Thermal correlation of the spin-½ XY antiferromagnet on the chain of linked triangles at T = 4

The infinite chain of linked triangles has sites A, B and C in each cell (x). With a bare letter meaning cell 0, the bonds of type 1 are the translates of A–B, A–C and B–C; those of type 2 are the translates of A–C(−1). Each site has Pauli matrices X, Y, Z, and H is the sum of XᵢXⱼ + YᵢYⱼ over bonds of type 1 and (1/4) XᵢXⱼ + (1/4) YᵢYⱼ over bonds of type 2. Bound ⟨X₁X₂⟩, where spin 1 is on A and spin 2 is on B, in any equilibrium state at temperature T = 4 that has all of H's symmetries.

Bounds are rounded outwards (lower ones down, upper ones up), unless marked "about". Gaps come from the printed numbers.

In equilibrium no local operator a can lower the free energy, which gives the energy–entropy balance ⟨a†[H,a]⟩/T ≥ ⟨a†a⟩ ln(⟨a†a⟩/⟨aa†⟩). The right side is convex, and so at least its tangent (1 + t)⟨a†a⟩ − c⟨aa†⟩ whenever c ≥ eᵗ.

Number the nearby sites 3 = C, 4 = C(−1). Then [H, X₁] = −2iZ₁Y₂ − 2iZ₁Y₃ − (1/2)iZ₁Y₄ and [H, Z₁] = −2iY₁X₂ + 2iX₁Y₂ − 2iY₁X₃ + 2iX₁Y₃ − (1/2)iY₁X₄ + (1/2)iX₁Y₄, and so on. Symmetry, with complex conjugation, reduces the averages needed below to m₁ = ⟨X₁X₂⟩, m₂ = ⟨Z₁Z₂⟩, m₃ = ⟨X₁X₄⟩ and m₄ = ⟨X₂X₄⟩. Each inequality is scaled to whole numbers.

For a lower bound:
a = X₂ − X₁ − iY₁Z₂ + iZ₁Y₂ has ⟨a†a⟩ = 4 − 8m₁ − 4m₂, ⟨aa†⟩ = 4 + 4m₂ and ⟨a†[H,a]⟩ = 8 − 16m₁ − 8m₂ − 2m₃ + 2m₄, and with t = 1/2, c = 5/3 gives 16 + 48m₁ + 64m₂ − 3m₃ + 3m₄ ≥ 0.
a = Z₂ − iX₁Y₂ + iY₁X₂ − Z₁ has ⟨a†a⟩ = 4 − 8m₁ − 4m₂, ⟨aa†⟩ = 4 + 8m₁ − 4m₂ and ⟨a†[H,a]⟩ = 16 − 32m₁ − 16m₂ − 2m₃ + 2m₄, and with t = 1, c = 11/4 gives 14 + 60m₁ − 14m₂ − m₃ + m₄ ≥ 0.
Added with weights 2, 9, these make 158 + 636m₁ + 2m₂ − 15m₃ + 15m₄ ≥ 0. As no m exceeds 1 in size, m₁ ≥ −95/318, about −0.299.

For an upper bound:
a = Z₂ has ⟨a†a⟩ = 1, ⟨aa†⟩ = 1 and ⟨a†[H,a]⟩ = −8m₁, and with t = 0, c = 1 gives −m₁ ≥ 0.
So m₁ ≤ 0.

Imposing this for every a on k connected sites, at 12 equally spaced t up to ±1.1, with stationarity and positive density matrices on k + 1 sites, is a semidefinite program. Gaps are relative to the size of a 14-site cluster's uncertified −0.18.
k | shapes of k sites | unknown averages | m₁ ≥ | m₁ ≤ | gap | time
1 | 2 | 6 | −1.000 | 0.003 | 557% | 0.2 s
2 | 3 | 10 | −0.267 | −0.113 | 86% | 0.3 s
3 | 3 | 67 | −0.198 | −0.165 | 18% | 2 s

At k = 3, the range is [−0.677, 0.678] without the balance inequalities, [−0.295, −0.164] with only the negative t, [−0.198, −0.133] with only the positive t, and [−0.203, −0.160] with four t up to ±0.9. Leaving out stationarity gives [−0.199, −0.164]. At other temperatures, with the t spaced to suit, it is [−0.060, −0.057] at T = 16, [−0.113, −0.103] at T = 8, [−0.304, −0.219] at T = 2 and [−0.410, −0.216] at T = 1.